Exactly solvable pieces for the SU(3) Heisenberg model on a modulated body-centred cubic lattice, J = (1, 1/2, 3/4)

SU(3) spins, each with three colours, sit on an infinite body-centred cubic lattice with a periodic pattern of couplings. Its 3D cell has six sites (A1 to A4, B1, B2), and B1(1,1,0) is B1 shifted by (1,1,0) cells. Each cell's 24 bonds form three symmetry classes:
class 1, J₁ = 1: A1–B1, A1–B1(1,1,0), A2–B2, A2–B2(1,−1,0), A3–B1, A3–B1(−1,−1,0), A4–B2(−1,0,0), A4–B2(0,−1,0) (making one-dimensional strands)
class 2, J₂ = 1/2: A1–A2, A1–A2(1,0,0), A1–A2(0,1,0), A1–A2(1,1,0), A3–A4(0,0,1), A3–A4(1,0,1), A3–A4(0,−1,1), A3–A4(1,−1,1) (making sheets)
class 3, J₃ = 3/4: A1–B1(1,0,0), A1–B1(0,1,0), A2–B2(1,0,0), A2–B2(0,−1,0), A3–B1(−1,0,0), A3–B1(0,−1,0), A4–B2, A4–B2(−1,−1,0) (making one-dimensional strands)
H = Σ J Pᵢⱼ counts each bond once, and Pᵢⱼ swaps two sites' colours. Bound the ground-state energy per site, e.

Decimal bounds are rounded outwards (lower ones down, upper ones up). Gaps and percentages come from the printed numbers.

Let pₖ be the mean of ⟨P⟩ over class k. The classes have 4/3, 4/3 and 4/3 bonds per site, so e = (4/3)p₁ + (2/3)p₂ + p₃. An operator inequality on a small piece, averaged over its symmetry copies, constrains p₁, p₂ and p₃ in any state. Minimizing e under such constraints gives a lower bound. A piece's sites are numbered as listed. The sum C of all swaps within a set equals Σ (column − row) over the boxes of its Young diagram, which has at most three rows, and subsets' diagrams combine by the Littlewood–Richardson rule. Diagrams are given by row lengths, in the order of the C terms.

Single bonds allow −1 ≤ p₁, p₂, p₃ ≤ 1, so e ≥ −3, with the optimum p = (−1, −1, −1).

Stars.
(a) On the six-arm star {A1, A2, B1, A2(1,0,0), A2(0,1,0), A2(1,1,0), B1(1,1,0)}, P₁₂+P₁₃+P₁₄+P₁₅+P₁₆+P₁₇ = C(1…7) − C(2…7) has minimum −2, at [3,3,1] [3,3] (C = 1, 3), [4,2,1] [4,2] (C = 3, 5) and [5,1,1] [5,1] (C = 7, 9), and next −1. Its bonds 1–3, 1–7 (class 1) and 1–2, 1–4, 1–5, 1–6 (class 2) give 2p₁ + 4p₂ ≥ −2, which the last optimum's −6 violates.
(b) On the eight-arm star {B1, A1, A3, A1(−1,0,0), A1(0,−1,0), A3(1,0,0), A3(0,1,0), A1(−1,−1,0), A3(1,1,0)}, P₁₂+P₁₃+P₁₄+P₁₅+P₁₆+P₁₇+P₁₈+P₁₉ = C(1…9) − C(2…9) has minimum −2, at [4,4,1] [4,4] (C = 6, 8), [5,3,1] [5,3] (C = 8, 10), [6,2,1] [6,2] (C = 12, 14) and others, and next −1. Its bonds 1–2, 1–3, 1–8, 1–9 (class 1) and 1–4, 1–5, 1–6, 1–7 (class 3) give 4p₁ + 4p₃ ≥ −2, which the last optimum's −8 violates.
By (a) and (b), e = (1/6)(2p₁ + 4p₂) + (1/4)(4p₁ + 4p₃) ≥ −1/3 − 1/2 = −5/6, now at p = (−1/2, −1/4, 0).

Complete multipartite pieces.
(c) On the square {A1, B2, A2, A2(0,1,0)} (opposite corners first), P₁₃+P₁₄+P₂₃+P₂₄ = C(1…4) − C(3,4) − C(1,2) has minimum −2, at [2,1,1] [2] [1,1] (C = −2, 1, −1) and [2,2] [2] [2] (C = 0, 1, 1), up to swapping like groups of sites, and next 0, for example at [2,1,1] [1,1] [1,1] (C = −2, −1, −1). Its bonds 2–3 (class 1), 1–3, 1–4 (class 2) and 2–4 (class 3) give p₁ + 2p₂ + p₃ ≥ −2, which the last optimum's −1 satisfies.
They gain nothing, as p = (−1/2, −1/4, 0) still satisfies all 13 inequalities kept for these pieces. The others aren't listed here.

Trial states give upper bounds.
A group of n sites, antisymmetrized in n colours, has P = −1 inside. Between groups of n and m sites with s colours in common, ⟨P⟩ = s/(nm).
Colour {A1} with 1, {A2, B2} with 2,3, {A3, B1} with 2,3 and {A4} with 1, and repeat in every cell. Then p₁ = (2 × (−1) + 4 × 0 + 2 × 1/2)/8 = −1/8, p₂ = 0 and p₃ = (4 × 0 + 4 × 1/2)/8 = 1/4, so e ≤ 1/12 < 0.0834.
Colour {A1, A3, B1} with 1,2,3 and {A2, A4(1,0,0), B2(1,−1,0)} with 1,2,3, and repeat in every cell. Then p₁ = (4 × (−1) + 4 × 1/3)/8 = −1/3, p₂ = 1/3 and p₃ = 1/3, so e ≤ 1/9 < 0.1112.
Random colours have e = 1, and the first state gains 11/12 on that.

Each row keeps the pieces above it, except in the last column. Gaps run from the exact fractions above to the 1/12 of the first state, relative to that gain.
pieces added | inequalities kept for these pieces (the strongest for each left side) | e ≥ | gap | e ≥ from these and single bonds
single bonds | 6 | −3.0000 | 336% | −3.0000
stars | 20 | −0.8334 | 100% | −0.8334
complete multipartite pieces | 13 | −0.8334 | 100% | −1.5000
The last column also rests on:
  2p₁ + 2p₃ ≥ −2, from equal weights on the square {A1, A1(1,0,0), B1(1,0,0), B1(1,1,0)} (opposite corners first)
  2p₁ + 2p₂ ≥ −2, from equal weights on the square {A1, B2(1,0,0), A2(1,0,0), A2(0,1,0)} (opposite corners first)
  for complete multipartite pieces, e = (1/6)(p₁ + 2p₂ + p₃) + (5/12)(2p₁ + 2p₃) + (1/6)(2p₁ + 2p₂) ≥ −1/3 − 5/6 − 1/3 = −3/2
Of the inequalities kept in all rows together, 28 aren't printed above, as no bound in the table needs them.

So −0.8334 ≤ e ≤ 0.0834. The first state leaves slack 7/4 in (a) and 5/2 in (b). Multiplied by 1/6 and 1/4, that is 32% and 68% of the gap of 11/12.

With unweighted pieces alone, the bound depends on the number of colours as follows:
colours | inequalities that decide | e ≥
2 | 2p₁ + 4p₂ ≥ −1 (six-arm star); 4p₁ + 4p₃ ≥ −1 (eight-arm star) | −5/12
3 | 2p₁ + 4p₂ ≥ −2 (six-arm star); 4p₁ + 4p₃ ≥ −2 (eight-arm star) | −5/6
4 | 2p₁ + 4p₂ ≥ −3 (six-arm star); 4p₁ + 4p₃ ≥ −3 (eight-arm star) | −5/4
5 | 2p₁ + 4p₂ ≥ −4 (six-arm star); 4p₁ + 4p₃ ≥ −4 (eight-arm star) | −5/3
6 | p₁ ≥ −1 (bond); 4p₁ + 4p₃ ≥ −5 (eight-arm star); 2p₁ + 4p₂ + 2p₃ ≥ −5 (eight-arm star) | −2
8 | p₁ ≥ −1 (bond); 4p₁ + 4p₃ ≥ −7 (eight-arm star); 2p₁ + 4p₂ + 2p₃ ≥ −7 (eight-arm star) | −8/3